Young-diagram inequalities for an SU(3) strip with four sites, two squares and four pentagons per cell

For each n ∈ ℤ, the sites aₙ, bₙ, cₙ and dₙ have three states (colours), P swaps two sites, and

H = Σₙ [P(aₙ, bₙ) + P(cₙ, dₙ) + P(aₙ, cₙ) + P(bₙ, dₙ) + P(bₙ, aₙ₊₁) + P(dₙ, cₙ₊₁) + P(cₙ, bₙ₊₁)].

Bound the ground-state energy per cell, e, in exact rationals.

Bounds and percentage ranges are rounded outwards (lower ends down, upper ends up), but values after ≈ are rounded to the nearest. The gap and percentages come from the printed bounds.

Averaged over n, let x = ⟨P(aₙ, bₙ) + P(cₙ, dₙ)⟩/2, y = ⟨P(aₙ, cₙ) + P(bₙ, dₙ)⟩/2, z = ⟨P(bₙ, aₙ₊₁) + P(dₙ, cₙ₊₁)⟩/2 and u = ⟨P(cₙ, bₙ₊₁)⟩, so that e = 2x + 2y + 2z + u. A block here is two groups of sites, with one coupling inside each and one between them. The sum P(A) of all swaps in a group equals Σ(column − row) over the boxes of its Young diagram, which has at most three rows and is written by row lengths. The swaps across are P(A; B) = P(A ∪ B) − P(A) − P(B), and α⊗β → γ gives the diagrams of A, B and A ∪ B. A block's lowest level, averaged over its images under the lattice's symmetries, is a linear inequality on the means, and a linear program combines these.

Single bonds give x ≥ −1, y ≥ −1, z ≥ −1 and u ≥ −1, so e ≥ −2 − 2 − 2 − 1 = −7. Such blocks of three gain nothing in x, y, z and u alone.

Blocks of four sites:
- P(a₁, d₁; b₁, c₁) is least for [11]⊗[2] → [211], at −2 + 1 − 1 = −2, tied with [2]⊗[11] → [211] and [2]⊗[2] → [22], so x + y ≥ −1 (the last optimum had −2).
- P(c₁, a₂, a₃; b₂) is least for [21]⊗[1] → [211], at −2 − 0 = −2, so x + z + u ≥ −2 (was −3).
- P(b₁, c₂; d₁, a₂) is least for [11]⊗[2] → [211], at −2 + 1 − 1 = −2, tied with [2]⊗[11] → [211] and [2]⊗[2] → [22], so y + z ≥ −1 (was −2).
Then e = (x + y) + (x + z + u) + (y + z) ≥ −1 − 2 − 1 = −4. An optimal point is x = −1/2, y = −1/2, z = −1/2, u = −1. Such blocks of five or six gain nothing in x, y, z and u alone.

Bring in the uncoupled p = ⟨P(aₙ, aₙ₊₁) + P(dₙ, dₙ₊₁)⟩/2, which must cancel in the end:
- P(c₁, a₂, d₂, a₃; b₂) is least for [22]⊗[1] → [221], at −2 − 0 = −2, tied with [31]⊗[1] → [311], so x + y + z + u ≥ −2 (was −5/2).
- P(a₁, b₁, b₂, c₂; a₂) is least for [22]⊗[1] → [221], at −2 − 0 = −2, tied with [31]⊗[1] → [311], so x + y + z + p ≥ −2.
- 2P(a₁, a₂; b₁) − P(a₁, a₂) is least for [11]⊗[1] → [111], at 2(−3 + 1) − (−1) = −3, tied with [2]⊗[1] → [21], so 2x + 2z − p ≥ −3.
Then e = (2/5)(x + y) + (x + y + z + u) + (1/5)(x + y + z + p) + (1/5)(2x + 2z − p) + (2/5)(y + z) ≥ −2/5 − 2 − 2/5 − 3/5 − 2/5 = −19/5 = −3.8. An optimal point is x = −4/5, y = −1/5, z = −4/5, u = −1/5, p = −1/5.

All two-group blocks of up to six among seven consecutive sites (ordered a₁, b₁, c₁, d₁, a₂, …), with 15 unknowns, give e ≥ −3.7979 from 14 inequalities, a separate certificate that is not printed. The uncoupled p was picked with hindsight, by trying subsets of the means in this program's certificate.

From above, take products of antisymmetrized blocks. A swap is −1 inside one, and between blocks its mean is the chance of equal colours. Periods of 1, 2 and 3 cells were searched.
- Single sites, repeated every cell: give colour 1 to a₁, d₁, colour 2 to b₁ and colour 3 to c₁. Then x = 0, y = 0, z = 0 and u = 0, so e ≤ 0.
- Pairs, repeated every cell: antisymmetrize c₁b₂ in colours {1, 2}; give colour 3 to a₁, d₁. Then x = 0, y = 0, z = 0 and u = −1, so e ≤ −1.
- Up to three sites, repeated every three cells: antisymmetrize a₁b₁c₁ in a singlet, d₁a₂c₂ in a singlet, b₂d₂a₃ in a singlet and b₃c₃d₃ in a singlet. Then x = (−2×1 + 4×1/3)/6 = −1/9, y = (−4×1 + 2×1/3)/6 = −5/9, z = (4×1/3 − 2×1)/6 = −1/9 and u = 1/3, so e ≤ −11/9 ≈ −1.2222.

Numerically, weighted clusters of 9 sites certify e ≥ −3.168 (0.4 s for the best cluster tried), and a matrix-product state of bond dimension 32 certifies e ≤ −2.595 (5 s). The gap between the rational bounds −3.7979 (from all two-group blocks) and −11/9 is 2.58, about 52% of the best upper bound's depth below the infinite-temperature energy of 7/3. By the numerical bounds, the rational lower bound's own error is 24 to 47% of that gap.

The matrix-product state has x = −0.625, y = −0.139, z = −0.409, u = −0.248 and p = 0.196 (uncertified). Its excess over −19/5, which includes its own error, is the sum of each inequality's slack times its multiplier:

inequality | slack | multiplier | product
x + y ≥ −1 | 0.236 | 2/5 | 0.094
x + y + z + u ≥ −2 | 0.579 | 1 | 0.579
x + y + z + p ≥ −2 | 1.023 | 1/5 | 0.205
2x + 2z − p ≥ −3 | 0.736 | 1/5 | 0.147
y + z ≥ −1 | 0.452 | 2/5 | 0.181

These products, from the rounded means, add up to 1.206.

With coupling J on the u bonds, e = 2x + 2y + 2z + Ju. Leaving out the uncoupled pairs, the inequalities above give:

J | optimal x, y, z, u | e ≥
0 to 2 | −1, 0, −1, 0 | −4
2 to 4 | 0, 0, −1, −1 | −2 − J